Testing twelve moments of four fermion modes

The c are fermion operators, and n = c†c. Does any state have these means?
  (a) ⟨n₁⟩ = 0.9, ⟨n₂⟩ = 0.5, ⟨n₃⟩ = 0.2, ⟨n₁n₂⟩ = 0.4, ⟨n₁n₃⟩ = 0, ⟨n₁n₄⟩ = 0.3, ⟨n₂n₃⟩ = 0, ⟨n₃n₄⟩ = 0, ⟨c†₁c₂⟩ = −0.2, ⟨n₁c†₂c₃⟩ = 0.1, ⟨n₂c†₃c₄⟩ = −0.5, ⟨c†₁c†₄c₃c₂⟩ = 0.4
  (b) ⟨n₁⟩ = 1, ⟨n₂⟩ = 0.3, ⟨n₃⟩ = 0.7, ⟨n₁n₂⟩ = 0.1, ⟨n₁n₃⟩ = 0, ⟨n₁n₄⟩ = 0.1, ⟨n₂n₃⟩ = 0, ⟨n₃n₄⟩ = 0.5, ⟨c†₁c₂⟩ = 0.2, ⟨n₁c†₂c₃⟩ = 0.1, ⟨n₂c†₃c₄⟩ = 0.3, ⟨c†₁c†₄c₃c₂⟩ = 0.2
  (c) ⟨n₁⟩ = 0.75, ⟨n₂⟩ = 0.3, ⟨n₃⟩ = 0.4, ⟨n₁n₂⟩ = 0, ⟨n₁n₃⟩ = 0.1, ⟨n₁n₄⟩ = 0.45, ⟨n₂n₃⟩ = 0.05, ⟨n₃n₄⟩ = 0.15, ⟨c†₁c₂⟩ = 0.45, ⟨n₁c†₂c₃⟩ = 0, ⟨n₂c†₃c₄⟩ = −0.15, ⟨c†₁c†₄c₃c₂⟩ = 0.15
  (d) ⟨n₁⟩ = 0.84, ⟨n₂⟩ = 0.32, ⟨n₃⟩ = 0.64, ⟨n₁n₂⟩ = 0.16, ⟨n₁n₃⟩ = 0.64, ⟨n₁n₄⟩ = 0.04, ⟨n₂n₃⟩ = 0, ⟨n₃n₄⟩ = 0, ⟨c†₁c₂⟩ = −0.08, ⟨n₁c†₂c₃⟩ = −0.32, ⟨n₂c†₃c₄⟩ = 0, ⟨c†₁c†₄c₃c₂⟩ = 0

(a) For A = x₁·n₁c₂ + x₂·n₂c₁ + x₃·c†₂c₃c₁ + x₄·c†₃c₄c₁ with real x, every state has ⟨A†A + AA†⟩ = xᵀMx ≥ 0 (the T2 condition). Here Mᵢⱼ is the real part of ⟨Oᵢ†Oⱼ + OⱼOᵢ†⟩, for the operators O in A. The given means are real, so the adjoint of each operator has the same mean:
  M₁₁ = ⟨n₁⟩; M₁₂ = −⟨c†₁c₂⟩; M₁₃ = 0; M₁₄ = −⟨c†₁c†₄c₃c₂⟩
  M₂₂ = ⟨n₂⟩; M₂₃ = ⟨n₁c†₂c₃⟩; M₂₄ = ⟨n₂c†₃c₄⟩
  M₃₃ = ⟨n₂⟩ − ⟨n₁n₂⟩ + ⟨n₁n₃⟩ − ⟨n₂n₃⟩; M₃₄ = 0
  M₄₄ = ⟨n₃⟩ − ⟨n₁n₃⟩ + ⟨n₁n₄⟩ − ⟨n₃n₄⟩
With the given numbers, M = [[0.9, 0.2, 0, −0.4], [0.2, 0.5, 0.1, −0.5], [0, 0.1, 0.1, 0], [−0.4, −0.5, 0, 0.5]]. No principal 2 × 2 minor is negative. Completing squares,
  10xᵀMx = (x₂ + x₃)² + (1/4)(2x₁ + 4x₂ − 5x₄)² + (1/32)(16x₁ − 3x₄)² − (49/32)x₄².

The squared forms are independent, so a negative coefficient makes xᵀMx negative for some x, and no state has these means. For example, A = n₂c₁ − c†₂c₃c₁ + c†₃c₄c₁ demands 2⟨n₂⟩ + ⟨n₃⟩ − ⟨n₁n₂⟩ + ⟨n₁n₄⟩ − ⟨n₂n₃⟩ − ⟨n₃n₄⟩ − 2⟨n₁c†₂c₃⟩ + 2⟨n₂c†₃c₄⟩ ≥ 0, but 2·0.5 + 0.2 − 0.4 + 0.3 − 2·0.1 + 2·(−0.5) = −0.1.

(b) With the given numbers, M = [[1, −0.2, 0, −0.2], [−0.2, 0.3, 0.1, 0.3], [0, 0.1, 0.2, 0], [−0.2, 0.3, 0, 0.3]]. Completing squares,
  10xᵀMx = (1/2)(x₂ + 2x₃)² + (1/3)(−2x₁ + 3x₂ + 3x₄)² + (26/3)x₁² − (1/2)x₂².

No state has these means: A = 2n₂c₁ − c†₂c₃c₁ − 2c†₃c₄c₁ demands 5⟨n₂⟩ + 4⟨n₃⟩ − ⟨n₁n₂⟩ − 3⟨n₁n₃⟩ + 4⟨n₁n₄⟩ − ⟨n₂n₃⟩ − 4⟨n₃n₄⟩ − 4⟨n₁c†₂c₃⟩ − 8⟨n₂c†₃c₄⟩ ≥ 0, but 5·0.3 + 4·0.7 − 0.1 + 4·0.1 − 4·0.5 − 4·0.1 − 8·0.3 = −0.2.

(c) With the given numbers, M = [[0.75, −0.45, 0, −0.15], [−0.45, 0.3, 0, −0.15], [0, 0, 0.35, 0], [−0.15, −0.15, 0, 0.6]]. Completing squares,
  20xᵀMx = 7x₃² + (3/2)(−3x₁ + 2x₂ − x₄)² + (3/2)(x₁ − 5x₄)² − 27x₄².

No state has these means: A = n₁c₂ + 2n₂c₁ + c†₃c₄c₁ demands ⟨n₁⟩ + 4⟨n₂⟩ + ⟨n₃⟩ − 4⟨c†₁c₂⟩ − ⟨n₁n₃⟩ + ⟨n₁n₄⟩ − ⟨n₃n₄⟩ + 4⟨n₂c†₃c₄⟩ − 2⟨c†₁c†₄c₃c₂⟩ ≥ 0, but 0.75 + 4·0.3 + 0.4 − 4·0.45 − 0.1 + 0.45 − 0.15 + 4·(−0.15) − 2·0.15 = −0.15.

(d) With the given numbers, M = [[0.84, 0.08, 0, 0], [0.08, 0.32, −0.32, 0], [0, −0.32, 0.8, 0], [0, 0, 0, 0.04]]. Completing squares,
  25xᵀMx = x₄² + (4/5)(−2x₂ + 5x₃)² + (1/30)(5x₁ + 12x₂)² + (121/6)x₁².

No square has a negative coefficient, which proves nothing by itself. But the means are those of −2|1100⟩ + 4|1010⟩ − |1001⟩ + 2|0101⟩ (created in the order of the modes), of squared norm 25.